Ground-state bootstrap of a loop of three Josephson junctions

Superconducting islands 1 and 2 and the ground, 0, are joined by the junctions 1–0, 1–2 and 2–0. A junction of the default area, 1, has capacitance C and Josephson energy 3, in units of e²/2C. A further capacitance C joins 2–0. H = 4nᵀc⁻¹n + V, where c is the capacitance matrix in units of C, nⱼ = −i ∂/∂φⱼ counts Cooper pairs, with no cut-off, and
  V = −3 cos φ₁ − 3 cos φ₂ − 3 cos(φ₁ − φ₂).
Bound the ground energy E₀ on both sides.

Bounds, including derived ones, are rounded outwards (lower ones down, upper ones up). Gaps and growth factors come from the printed numbers.

Here c = [2, −1; −1, 3], so the charging energy is 2.4n₁² + 1.6n₁n₂ + 1.6n₂². The ground state is invariant under (φ₁, φ₂) → (−φ₁, −φ₂). For an angle θ, write i[H, θ] = 2κm with [θ, m] = i, and V′ = i[m, V]. The stationarity of m sin tθ is the recursion 2κt⟨m cos tθ m⟩ = ⟨V′ sin tθ⟩ − ½κt³⟨cos tθ⟩. For instance, at t = 1:
  θ = φ₁: κ = 2.4, m = (3n₁ + n₂)/3, V′ = 3 sin φ₁ + sin φ₂ + 2 sin(φ₁ − φ₂)
    ⟨m cos θ m⟩ = (15 − 12⟨cos φ₁⟩ + 10⟨cos φ₂⟩ − 15⟨cos 2φ₁⟩ − 5⟨cos(φ₁ + φ₂)⟩ + 5⟨cos(φ₁ − φ₂)⟩ − 10⟨cos(2φ₁ − φ₂)⟩)/48
  θ = φ₁ − φ₂: κ = 2.4, m = (2n₁ − n₂)/3, V′ = 2 sin φ₁ − sin φ₂ + 3 sin(φ₁ − φ₂)
    ⟨m cos θ m⟩ = (15 + 5⟨cos φ₁⟩ + 10⟨cos φ₂⟩ − 12⟨cos(φ₁ − φ₂)⟩ − 10⟨cos(2φ₁ − φ₂)⟩ − 5⟨cos(φ₁ − 2φ₂)⟩ − 15⟨cos(2φ₁ − 2φ₂)⟩)/48
  θ = φ₂: κ = 1.6, m = 0.5n₁ + n₂, V′ = 1.5 sin φ₁ + 3 sin φ₂ − 1.5 sin(φ₁ − φ₂)
    ⟨m cos θ m⟩ = (30 + 15⟨cos φ₁⟩ − 16⟨cos φ₂⟩ − 15⟨cos(φ₁ + φ₂)⟩ + 15⟨cos(φ₁ − φ₂)⟩ − 30⟨cos 2φ₂⟩ − 15⟨cos(φ₁ − 2φ₂)⟩)/64

For a real periodic F, H is the local energy ε = (H exp F)/exp F plus a positive form in the operators ∂ⱼ − ∂ⱼF. Take
  F = 0.6 cos φ₁ + 0.8 cos φ₂ + 0.6 cos(φ₁ − φ₂)
  ∂₁F = −0.6 sin φ₁ − 0.6 sin(φ₁ − φ₂)
  ∂₂F = −0.8 sin φ₂ + 0.6 sin(φ₁ − φ₂)
  ε = −1.376 − 1.944 cos φ₁ − 2.296 cos φ₂ + 0.432 cos 2φ₁ + 0.384 cos(φ₁ + φ₂) − 1.944 cos(φ₁ − φ₂) + 0.512 cos 2φ₂ + 0.576 cos(2φ₁ − φ₂) + 0.384 cos(φ₁ − 2φ₂) + 0.432 cos(2φ₁ − 2φ₂)
A sum of squares proves ε ≥ −5.45, so E₀ ≥ −5.45. With more harmonics,
  F = 0.57 cos φ₁ + 1.01 cos φ₂ + 0.74 cos(φ₁ − φ₂) − 0.06 cos 2φ₂ − 0.02 cos(2φ₁ − φ₂) − 0.04 cos(2φ₁ − 2φ₂)
  ε = −1.88388 − 2.17072 cos φ₁ − 1.87136 cos φ₂ + 0.3822 cos 2φ₁ + 0.5316 cos(φ₁ + φ₂) − 1.49688 cos(φ₁ − φ₂) + 0.43208 cos 2φ₂ + 0.57952 cos(2φ₁ − φ₂) − 0.05472 cos(φ₁ + 2φ₂) + 0.7256 cos(φ₁ − 2φ₂) − 0.19392 cos 3φ₂ − 0.0456 cos(3φ₁ − φ₂) + 0.27312 cos(2φ₁ − 2φ₂) − 0.07104 cos(φ₁ − 3φ₂) + 0.01152 cos 4φ₂ − 0.13216 cos(3φ₁ − 2φ₂) − 0.06464 cos(2φ₁ − 3φ₂) + 0.0016 cos(4φ₁ − 2φ₂) − 0.14208 cos(3φ₁ − 3φ₂) + 0.00768 cos(2φ₁ − 4φ₂) + 0.0064 cos(4φ₁ − 3φ₂) + 0.00768 cos(4φ₁ − 4φ₂)
Now ε ≥ −5.18, so E₀ ≥ −5.18.

At level L, an operator O combines products of up to L of V's exponentials, and of up to L − 1 with one nⱼ. Every state has ⟨O†O⟩ ≥ 0, and the ground state is stationary and has ⟨O†[H, O]⟩ ≥ 0 too. The least and greatest ⟨H⟩ that they allow bound E₀, by exactly checked semidefinite duals. The gap is from the lower bound to the best trial energy, relative to the zero-point energy, E₀ − min V ≈ 4.06.

L | operators | lower, from ⟨O†O⟩ alone | lower | upper | gap | seconds
1 | 9 | −5.35 | −5.27 | none | 0.082 | 0.08
2 | 33 | −4.968 | −4.9457 | −3.78 | 0.0020 | 0.3
3 | 75 | −4.9431 | −4.93793 | −4.846 | 4.1×10⁻⁵ | 4
4 | 135 | −4.9392 | −4.9377648 | −4.898 | 7.1×10⁻⁷ | 33

Trial states give E₀ ≤ −4.52 (a product state) and E₀ ≤ −4.9377619 (all |nⱼ| ≤ 15). With constraints left out at level 2:

restriction | lower | distance from the best trial energy grows by
no exponential multiplies an nⱼ | −5.024 | ×11
only multiples of one term's angle | −4.948 | ×1.3
⟨O†[H, O]⟩ ≥ 0 only at level 1, stationarity kept | −4.968 | ×3.8
no new operator uses φ₁ − φ₂ | −4.955 | ×2.2
no new operator uses φ₂ | −4.959 | ×2.7

The constraints bound other means too. The last two columns are uncertified.

mean of | certified at level 2, with ⟨H⟩ ≤ the trial energy | an optimum of ⟨O†O⟩ ≥ 0 at level 1 | product state
cos φ₁ | [0.7384, 0.7461] | 0.75 | 0.76
cos(φ₁ − φ₂) | [0.7384, 0.7461] | 0.75 | 0.61
cos φ₂ | [0.7828, 0.7882] | 0.79 | 0.80
n₁² | [0.512, 0.534] | 0.41 | 0.45
n₁n₂ | [−0.269, −0.255] | −0.21 | 0 within 10⁻⁴
n₂² | [0.640, 0.658] | 0.52 | 0.57

O = −0.2 sin φ₁ − sin φ₂ + 0.2 sin(φ₁ − φ₂) has zero mean, ⟨O[H, O]⟩ ≤ 1.549 and ⟨O²⟩ ≥ 0.429, so E₁ − E₀ ≤ 3.611 (diagonalization gives 3.315). With a flux phase of π/2 on junction 1–2 instead, level 2 and a trial state put E₀ in [−4.0579, −4.0514], higher by at least 0.879. With a flux phase of π on junction 1–2 instead, level 2 and a trial state put E₀ in [−2.2076, −2.2050], higher by at least 2.73. Second-order perturbation theory gives −6.56, which is provably too low. The harmonic approximation min V + ½Σω, with min V ≈ −9 and ω ≈ 3.79, 4.90, gives −4.655, which is provably too high.